Electrons at fillings 2/9, 2/7 and 3/7 of graphene's N = 3 Landau level, with bare Coulomb repulsion

Spin-polarized electrons on the infinite plane are confined to graphene's N = 3 Landau level, with ν particles per flux quantum. Lengths are in magnetic lengths ℓ, and energies in e²/ℓ. The pair potential is v(r) = 1/r, with transform v̂(k) = 2π/k. The level's form factor is F = 1 − (5/4)x + (1/4)x² − (1/96)x³, with x = k². We bound ε, the least interaction energy per particle less the uniform mean field, in this projected model.

Bounds are rounded outwards: lower ones and their terms down, and upper ones (the trial states' energies) up. Gaps and percentages come from the printed numbers.

The guiding centres Rⱼ have a structure factor s = ⟨|Σⱼ exp(ik·Rⱼ)|²⟩/N ≥ 0, averaged over angles and without the mean density's peak. Write x = k² and [f] = ∫s f exp(−x/2) dx. A particle has on average aₘ = 2ν − 2(−1)ᵐ + [Lₘ] ≥ 0 partners of relative angular momentum m, with Laguerre's Lₘ(x). The statistics make aₘ = 0 for even m. With U = (1 − (5/4)x + (1/4)x² − (1/96)x³)²/(2√x), ε = ε₀ + [U]/2, where ε₀ = −½∫U exp(−x/2) dx = −0.31517, rounded down. Since s ≥ 0, any W ≤ U has [W] ≤ [U]. A certificate is a W whose moment the constraints bound from below. Interval arithmetic proves each inequality for all x > 0.

Those are the pair constraints. For three-fermion operators O, ⟨O†O + OO†⟩ ≥ 0 gives matrix conditions on the same unknowns. T2 is for a pair with odd m and a hole with angular momentum j about it, up to some m + j. Its diagonal is aₘ/4 + [ψ] ≥ 1, where ψ = 2(i!/(i + l)!) xˡ Lᵢ⁽ˡ⁾(x)² exp(−x/2), i = min(m, j) and l = |m − j|. T1 is for three particles, up to some total angular momentum, and starts with 3a₁ + a₃ ≥ 16 − 16/(3ν).

ν = 2/9.
W = 0.0715L₀ + 0.0274L₂ + 0.0193L₃ + 0.0381L₄ + 0.0359L₅ + 0.0193L₆ + 0.0042L₇ = 0.2157 − 0.5898x + 1.0506x²/2 − 1.0637x³/6 + 0.6541x⁴/24 − 0.2399x⁵/120 + 0.0487x⁶/720 − 0.0042x⁷/5040 ≤ U

x | 0.5 | 1.1 | 2 | 4.5 | 7 | 10.3 | 15
U | 0.1345 | 0.0036 | 0.1203 | 0.0617 | 0.1624 | 1.661 | 1.443
W | 0.0316 | 0.0034 | 0.0953 | 0.0614 | 0.1272 | 1.653 | 0.9214

So [W] = 0.1938 − 0.4314ν + 0.0193a₃ + 0.0359a₅ + 0.0042a₇, and ε ≥ −0.31517 + 0.04896 = −0.26621.

ν = 2/7.
W = 0.0666L₀ + 0.027L₂ + 0.017L₃ + 0.0352L₄ + 0.0332L₅ + 0.0176L₆ + 0.0033L₇ = 0.1999 − 0.5405x + 0.9545x²/2 − 0.9573x³/6 + 0.5807x⁴/24 − 0.2081x⁵/120 + 0.0407x⁶/720 − 0.0033x⁷/5040 ≤ U

x | 0.5 | 1.1 | 2 | 4.9 | 7 | 10.9 | 15
U | 0.1345 | 0.0036 | 0.1203 | 0.0274 | 0.1624 | 1.949 | 1.443
W | 0.0305 | 0.0032 | 0.0867 | 0.0272 | 0.1353 | 1.943 | 1.038

So [W] = 0.1858 − 0.3998ν + 0.017a₃ + 0.0332a₅ + 0.0033a₇, and ε ≥ −0.31517 + 0.03578 = −0.27939.

ν = 3/7. Use T2 for m = 1 and j = 1, with ψ = 2(1 − x)² exp(−x/2). The optimum with pair constraints alone violates it, with a₁/4 + [ψ] = 0.816.
W = 0.03628L₀ + 0.00963L₁ + 0.0153L₂ + 0.02194L₄ + 0.02464L₅ + 0.01338L₆ + 0.00168L₇ + 0.03852ψ = 0.12285 − 0.34323x + 0.62932x²/2 − 0.66056x³/6 + 0.40464x⁴/24 − 0.1402x⁵/120 + 0.02514x⁶/720 − 0.00168x⁷/5040 + 0.03852ψ ≤ U

x | 0.5 | 1 | 2 | 4 | 5.4 | 7 | 12.6
U | 0.1345 | 0.0001 | 0.1203 | 0.1111 | 0.0022 | 0.1624 | 2.371
W | 0.0322 | −0.0001 | 0.0772 | 0.0897 | 0.0021 | 0.1384 | 2.370

So [W] = 0.14042 − 0.2457ν + 0.02464a₅ + 0.00168a₇ + 0.03852(a₁/4 + [ψ] − 1), and ε ≥ −0.31517 + 0.01756 = −0.29761.

Upper bounds come from Hartree–Fock states. Uniform occupation gives νε₀, and each density wave adds its direct energy less its exchange.

State | ν = 2/9 | ν = 2/7 | ν = 3/7
uniform occupation | −0.0700 | −0.0900 | −0.1350
stripes | −0.2199 (period 6.5) | −0.2356 (period 6.5) | −0.2595 (period 6.7)
triangular Wigner crystal | −0.2188 | −0.2116 | −0.2301
triangular crystal of 2-particle bubbles | −0.2413 | −0.2491 | −0.2437
triangular crystal of 3-particle bubbles | −0.2098 | −0.2437 | −0.2607
triangular crystal of 4-particle bubbles | −0.1581 | −0.2115 | −0.2587
triangular crystal of 5-particle bubbles | – | −0.1712 | −0.2474

Optimized lower bounds follow, first from the pair constraints up to a given m, and last with one group of them left out.

Constraints | ν = 2/9 | ν = 2/7 | ν = 3/7 | Time
s ≥ 0 alone | −0.3152 | −0.3152 | −0.3152 | –
m ≤ 1 | −0.3152 | −0.3152 | −0.3152 | 0.1 s
m ≤ 3 | −0.3152 | −0.3152 | −0.3152 | 0.1 s
m ≤ 5 | −0.2990 | −0.3031 | −0.3104 | 0.08 s
m ≤ 7 | −0.2659 | −0.2792 | −0.3000 | 0.06 s
m ≤ 11 | −0.2636 | −0.2781 | −0.2986 | 0.08 s
m ≤ 15 | −0.2635 | −0.2780 | −0.2984 | 0.1 s
m ≤ 19 | −0.2634 | −0.2780 | −0.2984 | 0.1 s
pairs and T1 to 15 | −0.2634 | −0.2780 | −0.2886 | 0.2 s
pairs and T2 to 4 | −0.2634 | −0.2780 | −0.2967 | 0.1 s
pairs and T2 to 10 | −0.2626 | −0.2736 | −0.2874 | 0.3 s
pairs and T1 to 15 and T2 to 16 | −0.2618 | −0.2730 | −0.2839 | 1.3 s
m ≤ 19 without the statistics' zeros | −0.2636 | −0.2783 | −0.2997 | –
m ≤ 19 without aₘ ≥ 0 | −0.3136 | −0.3137 | −0.3140 | –

With gaps relative to the best trial state's gain over uniform occupation:
At ν = 2/9, −0.2618 ≤ ε ≤ −0.2413 (12%); T1 and T2 close 7.2% of the gap that pairs leave.
At ν = 2/7, −0.2730 ≤ ε ≤ −0.2491 (15%); T1 and T2 close 17% of the gap that pairs leave.
At ν = 3/7, −0.2839 ≤ ε ≤ −0.2607 (18%); T1 and T2 close 38% of the gap that pairs leave.

The first amplitudes at the relaxations' optima are uncertified, and 0 means under 0.0005.

m | 1 | 3 | 5 | 7
pseudopotential Vₘ | 0.349 | 0.310 | 0.282 | 0.214
ν = 2/9: aₘ with pair constraints | 0.61 | 0 | 0 | 0
with T1 and T2 | 0.58 | 0 | 0 | 0
in the best trial state | 1.00 | 0.02 | 0.12 | 0.41
ν = 2/7: aₘ with pair constraints | 1.14 | 0 | 0 | 0
with T1 and T2 | 1.19 | 0 | 0 | 0.79
in the best trial state | 1.01 | 0.14 | 0.59 | 1.18
ν = 3/7: aₘ with pair constraints | 2.08 | 0.45 | 0 | 2.33
with T1 and T2 | 1.71 | 0.97 | 0.41 | 2.33
in the best trial state | 1.57 | 1.04 | 1.22 | 1.71